Pairing of 25 active electrons in levels of a periodic 4×6 tight-binding lattice: quasi-spin bounds

The model keeps six levels at ε = 0, 1, 2, 3, 4, 5 (in model units), with room for 1, 2, 2, 6, 2, 6 time-reversed pairs. Of the 25 electrons, one in level 2 stays unpaired (seniority 1), and its fixed energy 1 is left out. With p_j pairs in level j, and S₊ = Σ S_j₊ creating a pair in any state,
H = 2 p₂ + 4 p₃ + 6 p₄ + 8 p₅ + 10 p₆ − G S₊S₋, G = 0.15.
Bound the lowest energy E in this sector.

Bounds are rounded outwards (lower ones down, upper ones up), and the terms that go into them to the safe side. Gaps come from the printed numbers, unless stated otherwise.

Blocking leaves Ω = 1, 1, 2, 6, 2, 6 places for 12 pairs. The levels are quasi-spins 1/2, 1/2, 1, 3, 1, 3, with S_j₊S_j₋ = p_j(Ω_j − p_j + 1). The Fermi sea p = (1, 1, 2, 6, 2, 0) gives E ≤ 62 − 0.15·(1·1 + 1·1 + 2·1 + 6·1 + 2·1) = 60.2. The total quasi-spin is ≤ 9, so its Casimir gives S₊S₋ ≤ 12·7 = 84 and E ≥ 62 − 0.15·84 = 49.4. The state φ that attains 84 fills each level to 2/3, and has energy (2/3)·122 − 12.6 ≤ 68.734.

Schur complement. The state φ draws 12 of 18 places without replacement, so its energy variance is (12·6/17)·[980/18 − (122/18)²] ≤ 36.0262. Orthogonal to φ the quasi-spin is ≤ 8, so S₊S₋ ≤ 11·6 and H ≥ 62 − 0.15·66 = 52.1. With φ's energy rounded down, the lower root of (68.7333 − E)(52.1 − E) = 36.0262 gives E ≥ 50.160.

Barta. No off-diagonal element of H is positive, so E is at least the least local energy Hψ/ψ of any ψ > 0. With the amplitude Π x_j^p_j on each placement of the 12 pairs, Hψ/ψ = Σ 2ε_j p_j − G[12 + (Σ p_j/x_j)(Σ (Ω_j − p_j) x_j)]. For x = 1, 0.8203, 0.6356, 0.4504, 0.3092, 0.1144, the five lowest of the 144 fillings p and the highest are
(0, 0, 0, 4, 2, 6): 100 − 0.15·(12 + 67.7969·3.9923) ≥ 57.600
(0, 0, 0, 6, 0, 6): 96 − 0.15·(12 + 65.7691·3.7099) ≥ 57.600
(1, 0, 0, 5, 0, 6): 90 − 0.15·(12 + 64.5488·3.1603) ≥ 57.600
(1, 1, 0, 4, 0, 6): 86 − 0.15·(12 + 63.5477·2.7904) ≥ 57.601
(1, 1, 2, 2, 0, 6): 82 − 0.15·(12 + 62.2538·2.42) ≥ 57.601
(0, 0, 2, 6, 2, 2): 80 − 0.15·(12 + 40.419·2.2779) ≥ 64.389
So E ≥ 57.600.

Two-level pieces. Write H as a sum of five pieces, each with one step of the spectrum and a share of G, so that E is at least the sum of their minima. With q pairs above level k, a piece is tridiagonal in q, for two quasi-spins that Perron–Frobenius makes maximal.
k | piece | quasi-spins | q | lowest ≥
1 | 2 q − 0.00015 S₊S₋ | 1/2, 17/2 | 11 to 12 | 21.9882
2 | 2 q − 0.00015 S₊S₋ | 1, 8 | 10 to 12 | 19.9891
3 | 2 q − 0.00015 S₊S₋ | 2, 7 | 8 to 12 | 15.9909
4 | 2 q − 0.06645 S₊S₋ | 5, 4 | 2 to 8 | 1.7793
5 | 2 q − 0.0831 S₊S₋ | 6, 3 | 0 to 6 | −1.8154
Piece 1 has diagonal (21.9883, 23.9892) and off-diagonal −0.00015·(√72). Shifted by −21.9882, its pivots are 0.000100, 2.0 > 0.
Piece 2 has diagonal (19.9892, 21.9898, 23.991) and off-diagonal −0.00015·(√132, √120). Shifted by −19.9891, its pivots are 0.000100, 1.97, 4.0 > 0.
Piece 3 has diagonal (15.991, 17.991, 19.9916, 21.9928, 23.9946) and off-diagonal −0.00015·(√216, √300, √264, 12). Shifted by −15.9909, its pivots are 0.000100, 1.95, 4.00, 6.00, 8.0 > 0.
Summing all five, E ≥ 57.932.

Cauchy–Schwarz. Here the hole ordering S₊S₋ = S₋S₊ + 6 does better. With weights w = 0.0161, 0.0205, 0.0562, 0.2699, 0.1867, 0.4506 of sum 1, S₋S₊ ≤ Σ S_j₋S_j₊/w_j, so H ≥ Σ f_j(p_j) − 0.9 with convex f_j:
f₁ = −(0.15/0.0161)(p + 1)(1 − p), increments 9.317
f₂ = 2 p − (0.15/0.0205)(p + 1)(1 − p), increments 9.317
f₃ = 4 p − (0.15/0.0562)(p + 1)(2 − p), increments 4.000, 9.338
f₄ = 6 p − (0.15/0.2699)(p + 1)(6 − p), increments 3.777, 4.888, 6.000, 7.112, 8.223, 9.335
f₅ = 8 p − (0.15/0.1867)(p + 1)(2 − p), increments 8.000, 9.607
f₆ = 10 p − (0.15/0.4506)(p + 1)(6 − p), increments 8.668, 9.334, 10.000, 10.666, 11.332, 11.997
The 12 smallest increments end at 9.335 (next: 9.338) and give p = (1, 1, 1, 6, 1, 2), so E ≥ 0 + 2 − 1.3381 + 36 + 6.3931 + 16.0053 − 0.9 ≥ 58.160.

The projected BCS state (S₁₊ + 0.79 S₂₊ + 0.58 S₃₊ + 0.37 S₄₊ + 0.17 S₅₊ + 0.049 S₆₊)¹²|blocked⟩/12! has a squared norm of about 1.29×10⁻⁹, the t¹² coefficient of (1 + t) (1 + 0.6241 t) (1 + 0.3364 t)² (1 + 0.1369 t)⁶ (1 + 0.0289 t)² (1 + 0.002401 t)⁶. It has ⟨p⟩ ≈ 0.992, 0.987, 1.95, 5.66, 1.52, 0.884 and, from unrounded values, Σ 2ε_j⟨p_j⟩ ≤ 64.77791 and ⟨S₊S₋⟩ ≥ 38.30631, so E ≤ 64.77791 − 0.15·38.30631 ≤ 59.0320. Barta's least and greatest local energies Hψ/ψ for a converged ψ > 0 (144 components, 20 ms) give 58.9857 ≤ E ≤ 58.9858, with ⟨p⟩ ≈ 0.992, 0.987, 1.95, 5.66, 1.55, 0.861. That upper bound is a gain of 1.2142 on the sea, of which this projected state misses 3.8%.

The column G = 0.15 gives the gap from each lower bound above to 58.9858, as a share of that gain. The other two use their own gains, and retuned, unrounded bounds.
method | G = 0.0375 | G = 0.15 | G = 0.6 | time
Casimir | 8625% | 789% | 60% | <1 ms
Schur | 12145% | 727% | 32% | <1 ms
Barta | 406% | 114% | 3.4% | 70 ms
two-level pieces | 140% | 87% | 6.0% | 0.1 s
Cauchy–Schwarz | 0.31% | 68% | 34% | 0.1 s